Bound states of a waveguide link with two leads

↑ · A · · · ·
B C D E F · ·
· G · H I J ·
K L · · M N O
· · · · · · ↓

The lettered columns are 3, 3, 5, 4, 3, 5 and 4 wide, and the rows, from the top, 3, 3, 4 and 5 high. Each arrow continues its row or column to infinity. With hard walls, bound the eigenvalues λₙ of −∇² below the continuum.

Bounds are rounded outwards (lower ones down, upper ones up). Gaps and binding energies come from the printed numbers.

The leads are 3 and 4 wide, so the continuum's edge is π²/16 = 0.6168503. Hersch's method gives each shared border its own number p, and adds p∫ψ² over that border to the energy on one side and −p∫ψ² on the other, which changes nothing in total. Each piece then separates into intervals with these Robin coefficients at their ends (∞ at walls), and λ₁ is at least the lowest piece's level. The table gives each interval's two coefficients and its ground state, with rounded constants and coordinates measured within the piece, and adds up the exact levels, each rounded down.

piece | x ends: ground state | y ends: ground state | level ≥
A | (∞, ∞): sin(πx/5) | (−0.5, ∞): sinh(0.429(3−y)) | 0.394 − 0.185 = 0.209
B | (∞, −0.7): sinh(0.676x) | (∞, 0.95): sin(0.812y) | −0.458 + 0.658 = 0.200
C | (0.7, −0.6): sinh(0.597x + 1.3) | (0.9, ∞): sin(0.804(3−y)) | −0.357 + 0.646 = 0.289
D | (0.6, −0.5): sinh(0.499x + 1.2) | (∞, 0.5): sin(0.725y) | −0.250 + 0.525 = 0.275
E | (0.5, 0): cos(0.269(4−x)) | (−0.2, ∞): sin(0.351(3−y)) | 0.072 + 0.123 = 0.195
F | (0, ∞): cos(πx/6) | (−0.4, ∞): sinh(0.263(3−y)) | 0.274 − 0.070 = 0.204
G | (∞, ∞): sin(πx/3) | (0.5, −0.9): cosh(0.900y + 0.63) | 1.096 − 0.811 = 0.285
H | (∞, −0.3): sinh(0.198x) | (∞, 0.2): sin(0.490y) | −0.040 + 0.239 = 0.199
I | (0.3, 0): cos(0.276(3−x)) | (0.2, 0.4): cos(0.346y − 0.52) | 0.076 + 0.119 = 0.195
J | (0, ∞): cos(πx/10) | (−0.1, ∞): sin(0.316(4−y)) | 0.098 + 0.099 = 0.197
K | (∞, −0.5): sinh(0.429x) | (∞, ∞): sin(πy/5) | −0.185 + 0.394 = 0.209
L | (0.5, ∞): sin(0.725(3−x)) | (∞, −0.5): sinh(0.493y) | 0.525 − 0.243 = 0.282
M | (∞, −0.1): sin(0.451x) | (∞, −0.2): y | 0.203
N | (0.1, 0.3): cos(0.251x − 0.38) | (∞, 0.1): sin(0.367y) | 0.062 + 0.134 = 0.196
O | (−0.3, ∞): sinh(0.198(4−x)) | (0.65, ∞): sin(0.498(5−y)) | −0.040 + 0.247 = 0.207

The lead at B, with p = −0.95, has π²/9 − 0.95² ≥ 0.194 and the lead at O, with p = −0.65, has π²/16 − 0.65² ≥ 0.194. So λ₁ ≥ 0.194.

Cutting off a lead 1.5 widths down with a Robin wall of coefficient κ leaves a tail that costs at least its threshold minus κ². So λₙ is at least the smaller of that and the cut region's n-th level, which finite elements bound by Lehmann–Goerisch. The same functions, with tails that decay at the rate κ, give upper bounds. Binding is the edge minus the upper bound.

n | widest lead's κ | lower | upper | binding/edge | gap/binding
1 | 0.6227 | 0.228928 | 0.228931 | 62.9% | 0.00077%
2 | 0.5082 | 0.358457 | 0.358461 | 41.9% | 0.0015%
3 | 0.3642 | 0.484127 | 0.484136 | 21.5% | 0.0068%
4 | 0.2091 | 0.573050 | 0.573108 | 7.09% | 0.13%

Neumann cuts at the arrows' tails (Robin ones in narrower leads) leave level 5 at or above 0.6210, so exactly four levels lie below the edge. The maps give the trial probabilities in percent (uncertified), with the sign of ψ, or ± where both signs matter.

n = 1, with under 1% in the leads:
 ·  · <1  ·  ·  ·  ·
<1 <1 <1  1  1  ·  ·
 · <1  ·  4 18 23  ·
<1 <1  ·  · 12 39  2

n = 2, with under 1% in the leads:
  ·   ·  <1   ·   ·   ·   ·
 <1  <1  <1 +15  +9   ·   ·
  ·  <1   · +26 +22  ±2   ·
 <1  <1   ·   ·  ±1 −19  −6

n = 3, with 7% in the leads:
  ·   ·  <1   ·   ·   ·   ·
 <1  <1  +1  +6  +2   ·   ·
  ·  <1   ·  +6  ±4  −7   ·
 <1  <1   ·   ·  −5 ±21 +41

n = 4, with 1% in the leads:
  ·   · +35   ·   ·   ·   ·
 <1  +4 +54  +2  <1   ·   ·
  ·  <1   ·  <1  −1  <1   ·
 <1  <1   ·   ·  <1  ±1  −2